Two-mode Dicke model of 10 + 50 qubits with a diamagnetic term and a direct dipole coupling

Qubits with Pauli matrices X, Y, Z form groups of N = 10 and 50, and Σₛ sums over group s. They couple to two untruncated modes through q = a + a†, q′ = b + b† and yₛ = ΣₛXᵢ/√Nₛ. In units of a's quantum,
H = a†a + b†b + 0.75Σ₁Zᵢ + 2Σ₂Zᵢ + 0.1q² + 0.6qy₁ + 0.4qy₂ − 0.6q′y₁ + 0.25q′y₂ − 0.1y₂².
Enclose the ground energy E over all spin sectors, and ⟨q²⟩.

Bounds are rounded outwards (lower ones down, upper ones up), and product states' energies are rounded up. Gaps come from the printed numbers.

With |A|² = A†A, a†a = |a − a†|²/4 + q²/4 − 1/2, so the commuting coordinates x = (q, q′, y₁, y₂) have the potential xᵀKx/4, with K = [1.4, 0, 1.2, 0.8; 0, 1, −1.2, 0.5; 1.2, −1.2, 0, 0; 0.8, 0.5, 0, −0.4]. The qubits' splittings are Δ = 1.5, 4. If each group were an oscillator (Holstein–Primakoff), the squared frequencies would be the eigenvalues of diag(1, 1, 1.5, 4)(K + diag(0, 0, 1.5, 4)), so z⁴ − 19.05z³ + 65.88z² − 21.708z − 23.598 = 0 and z ≈ −0.436, 0.955, 3.86, 14.7. A negative root means that ⟨X⟩ = 0 is unstable at large N, so there is no estimate. A product state with ⟨X⟩ = 0.795, 0.011, and each mode in its best Gaussian state, gives E ≤ −108.462. Ritz's method on 18480 permutation-symmetric states about ⟨X⟩ = 0 gives E ≤ −108.601, a gain of C ≈ 0.139.

From below, subtract |A|²/4 for one operator A on each mode and each qubit, as if the ground state were a Gaussian in x.
For a: A = (a − a†) + 1.028q + 0.099q′ + 0.748y₁ + 0.165y₂. Its commutator leaves (1.028 − 1)/2 = 0.014.
For b: A = (b − b†) + 0.099q + 0.814q′ − 0.842y₁ + 0.105y₂. Its commutator leaves (0.814 − 1)/2 = −0.093.
For a qubit of group 1: A = −icY + 1.575(X − y₁/√10) + (0.472q − 0.532q′ + 1.1y₁ − 0.005y₂)/√10. Its own X has the weight 1.575 + (1.1 − 1.575)/10 = 1.5275, so c = 1.5/1.5275 ≈ 0.98200 makes the commutator supply 0.75Z. In the sum over the group, Σ(X − y/√N)² = N − y² and its cross terms cancel, so the group costs 10(c² + 1.575²)/4 ≤ 8.613.
For a qubit of group 2: A = −icY + 2.003(X − y₂/√50) + (0.329q + 0.209q′ − 0.016y₁ + 1.89y₂)/√50. Its own X has the weight 2.003 + (1.89 − 2.003)/50 = 2.00074, so c = 4/2.00074 ≈ 1.99926, and the cost is 50(c² + 2.003²)/4 ≤ 100.114.
Let W's rows be the linear forms in x that end each A. What is left of K is
K + diag(0, 0, 1.575², 2.003²) − WᵀW = [0.00239, −0.000015, 0.000478, 0.000535; −0.000015, 0.000898, −0.00012, 0.000525; 0.000478, −0.00012, 0.001901, 0.00073; 0.000535, 0.000525, 0.00073, 0.001634].
That is positive semidefinite, with the nonzero pivots 0.0024, 9.0e-4, 0.0018, 9.4e-4, so E ≥ 0.014 − 0.093 − 8.613 − 100.114 = −108.806.

With more digits, and with parts of W left out:
restriction | lower bound | gap/C | time
no x in the modes' A (adiabatic) | −109.557 | 6.9 | 20 ms
W diagonal | −110.290 | 12 | 20 ms
no q or q′ in the qubits' A | −109.168 | 4.1 | 20 ms
no y in the modes' A | −109.042 | 3.2 | 20 ms
no restriction | −108.798 | 1.4 | 20 ms

Re-optimized squares give H + 0.05q² ≥ −108.563 and H − 0.05q² ≥ −109.133. Subtracting E ≤ −108.601 and dividing shows 0.76 ≤ ⟨q²⟩ ≤ 10.64 in the ground state, where a's vacuum has 1.

With one thing changed, and C taken afresh in each row:
change | product state's ⟨X⟩ | its energy | oscillator estimate | E | gap/C
mode–qubit couplings × 0.25 | 0, 0 | −107.508392 | −107.530315 | [−107.530224, −107.530207] | 7.8e-4
× 0.5 | 0, 0 | −107.50839 | −107.59680 | [−107.59597, −107.59556] | 0.0047
× 0.75 | 0, 0 | −107.508 | −107.788 | [−107.765, −107.754] | 0.045
× 1.5 | 0.963, 0.041 | −114.949 | unstable | [−115.240, −115.080] | 1.2
× 2 | 0.989, 0.179 | −125.616 | unstable | [−125.965, −125.847] | 0.51
each N × 4 | 0.795, 0.011 | −433.824 | unstable | [−434.161, −433.952] | 1.6
each N × 20 | 0.795, 0.011 | −2169.089 | unstable | [−2169.426, −2169.216] | 1.7